Traces of powers of H for an Ising–XXZ model on an open chain of four sites

Each site has a spin ½ with Pauli matrices X, Y, Z, and a string is a product of these. From symmetries and four moments of the spectrum, bound the lowest eigenvalue E₀ of
  (a) H = 2Z₁Z₂ + Z₂Z₃ + 2Z₃Z₄ + X₂X₃ + Y₂Y₃
  (b) H = 3Z₁Z₂ − 2Z₂Z₃ + 3Z₃Z₄ + X₂X₃ + Y₂Y₃
  (c) H = Z₁Z₂ + 4Z₂Z₃ + Z₃Z₄ + X₂X₃ + Y₂Y₃

Bounds are rounded outwards (lower ones down, upper ones up). Percentages come from the rounded numbers as printed.

(a) Let τ be the trace divided by 16, which picks out the constant term. Then τ(H) = 0 and τ(H²) = 4 + 1 + 4 + 1 + 1 = 11. The commuting pairs give
  2(2Z₁Z₂)(Z₂Z₃) = 4Z₁Z₃
  2(2Z₁Z₂)(2Z₃Z₄) = 8Z₁Z₂Z₃Z₄
  2(Z₂Z₃)(2Z₃Z₄) = 4Z₂Z₄
  2(Z₂Z₃)(X₂X₃) = −2Y₂Y₃
  2(Z₂Z₃)(Y₂Y₃) = −2X₂X₃
  2(X₂X₃)(Y₂Y₃) = −2Z₂Z₃
so H² = 11 + 4Z₁Z₃ + 8Z₁Z₂Z₃Z₄ + 4Z₂Z₄ − 2Y₂Y₃ − 2X₂X₃ − 2Z₂Z₃. Pairing equal strings, τ(H³) = −2 − 2 − 2 = −6 and τ(H⁴) = 11² + 4² + 8² + 4² + 2² + 2² + 2² = 229.

By Samuelson's inequality, a value taken by a fraction w of a list is within √(variance·(1/w − 1)) of its mean. With w = 1/16, E₀ ≥ −√(11·15) = −√165 ≥ −12.8453. But Z₁ and X₁X₂X₃X₄ commute with H and anticommute with each other, so every level is at least double. Then w = 1/8 and E₀ ≥ −√77 ≥ −8.7750.

The same inequality holds for the spectrum of (H − 1)². For (H − a)², the mean is τ(H²) + a² and the variance is τ(H⁴) − τ(H²)² − 4aτ(H³) + 4a²τ(H²). Here the mean is 11 + 1 = 12 and the variance is 229 − 121 + 24 + 44 = 176. So (E₀ − 1)² ≤ 12 + √(176·7) = 12 + 4√77, and E₀ ≥ −5.863.

The best mixed state proportional to (H − b)² has as its energy the lower root of τ(H²)x² − τ(H³)x − τ(H²)². From 11x² + 6x − 121 = 0, E₀ ≤ −3.6005. To do better, take these blocks side by side (unnormalized, with Z = 1 on ↑):
  4|↓↑↓⟩ − |↓↓↑⟩ on sites 1, 2 and 3, with ⟨Z₃⟩ = ⟨Z₁Z₂⟩ = −15/17, ⟨X₂X₃⟩ = ⟨Y₂Y₃⟩ = −8/17, ⟨Z₂Z₃⟩ = −1
  |↑⟩ on site 4, with ⟨Z₄⟩ = 1
A term's mean is the product of its parts' means in the blocks. This gives ⟨H⟩ = 2·(−15/17) − 1 + 2·(−15/17) − 8/17 − 8/17 = −93/17 ≤ −5.4705.

Hence −5.863 ≤ E₀ ≤ −5.4705, a gap of 7.2% of the trial energy's depth below the spectrum's mean (at 0). Numerically (uncertified) E₀ ≈ −5.4721, so the lower bound has over 99% of the slack.

(b) Here τ(H²) = 9 + 4 + 9 + 1 + 1 = 24. The commuting pairs give
  2(3Z₁Z₂)(−2Z₂Z₃) = −12Z₁Z₃
  2(3Z₁Z₂)(3Z₃Z₄) = 18Z₁Z₂Z₃Z₄
  2(−2Z₂Z₃)(3Z₃Z₄) = −12Z₂Z₄
  2(−2Z₂Z₃)(X₂X₃) = 4Y₂Y₃
  2(−2Z₂Z₃)(Y₂Y₃) = 4X₂X₃
  2(X₂X₃)(Y₂Y₃) = −2Z₂Z₃
so H² = 24 − 12Z₁Z₃ + 18Z₁Z₂Z₃Z₄ − 12Z₂Z₄ + 4Y₂Y₃ + 4X₂X₃ − 2Z₂Z₃. Pairing equal strings, τ(H³) = −2·(−2) + 4 + 4 = 12 and τ(H⁴) = 24² + 12² + 18² + 12² + 4² + 4² + 2² = 1224.

With w = 1/16, E₀ ≥ −√(24·15) = −6√10 ≥ −18.9737. Again every level is at least double. Then w = 1/8 and E₀ ≥ −2√42 ≥ −12.9615.

The same inequality holds for the spectrum of (H − 5/2)². Here the mean is 24 + 25/4 = 121/4 and the variance is 1224 − 576 − 120 + 600 = 1128. So (E₀ − 5/2)² ≤ 121/4 + √(1128·7) = 121/4 + 2√1974, and E₀ ≥ −8.4138.

From 24x² − 12x − 576 = 0, E₀ ≤ −4.6553. To do better, take the uniform mixture with Z₁Z₂ = Z₃Z₄ = −1, Z₂Z₃ = 1. Only products of the fixed strings have nonzero means, so ⟨X₂X₃⟩ = ⟨Y₂Y₃⟩ = 0. This gives ⟨H⟩ = 3·(−1) − 2 + 3·(−1) = −8.

Hence −8.4138 ≤ E₀ ≤ −8, a gap of 5.2% of the trial energy's depth below the spectrum's mean (at 0). Numerically E₀ ≈ −8.0000, so the lower bound has all of the slack.

(c) Here τ(H²) = 1 + 16 + 1 + 1 + 1 = 20. The commuting pairs give
  2(Z₁Z₂)(4Z₂Z₃) = 8Z₁Z₃
  2(Z₁Z₂)(Z₃Z₄) = 2Z₁Z₂Z₃Z₄
  2(4Z₂Z₃)(Z₃Z₄) = 8Z₂Z₄
  2(4Z₂Z₃)(X₂X₃) = −8Y₂Y₃
  2(4Z₂Z₃)(Y₂Y₃) = −8X₂X₃
  2(X₂X₃)(Y₂Y₃) = −2Z₂Z₃
so H² = 20 + 8Z₁Z₃ + 2Z₁Z₂Z₃Z₄ + 8Z₂Z₄ − 8Y₂Y₃ − 8X₂X₃ − 2Z₂Z₃. Pairing equal strings, τ(H³) = 4·(−2) − 8 − 8 = −24 and τ(H⁴) = 20² + 8² + 2² + 8² + 8² + 8² + 2² = 664.

With w = 1/16, E₀ ≥ −√(20·15) = −10√3 ≥ −17.3206. Again every level is at least double. Then w = 1/8 and E₀ ≥ −2√35 ≥ −11.8322.

The same inequality holds for the spectrum of (H − 1)². Here the mean is 20 + 1 = 21 and the variance is 664 − 400 + 96 + 80 = 440. So (E₀ − 1)² ≤ 21 + √(440·7) = 21 + 2√770, and E₀ ≥ −7.7463.

From 20x² + 24x − 400 = 0, E₀ ≤ −5.1122. To do better, take these blocks side by side:
  5|↓↑↓⟩ − 2|↓↓↑⟩ on sites 1, 2 and 3, with ⟨Z₃⟩ = ⟨Z₁Z₂⟩ = −21/29, ⟨X₂X₃⟩ = ⟨Y₂Y₃⟩ = −20/29, ⟨Z₂Z₃⟩ = −1
  |↑⟩ on site 4, with ⟨Z₄⟩ = 1
This gives ⟨H⟩ = −21/29 + 4·(−1) − 21/29 − 20/29 − 20/29 = −198/29 ≤ −6.8275.

Hence −7.7463 ≤ E₀ ≤ −6.8275, a gap of 13% of the trial energy's depth below the spectrum's mean (at 0). Numerically E₀ ≈ −6.8284, so the lower bound has over 99% of the slack.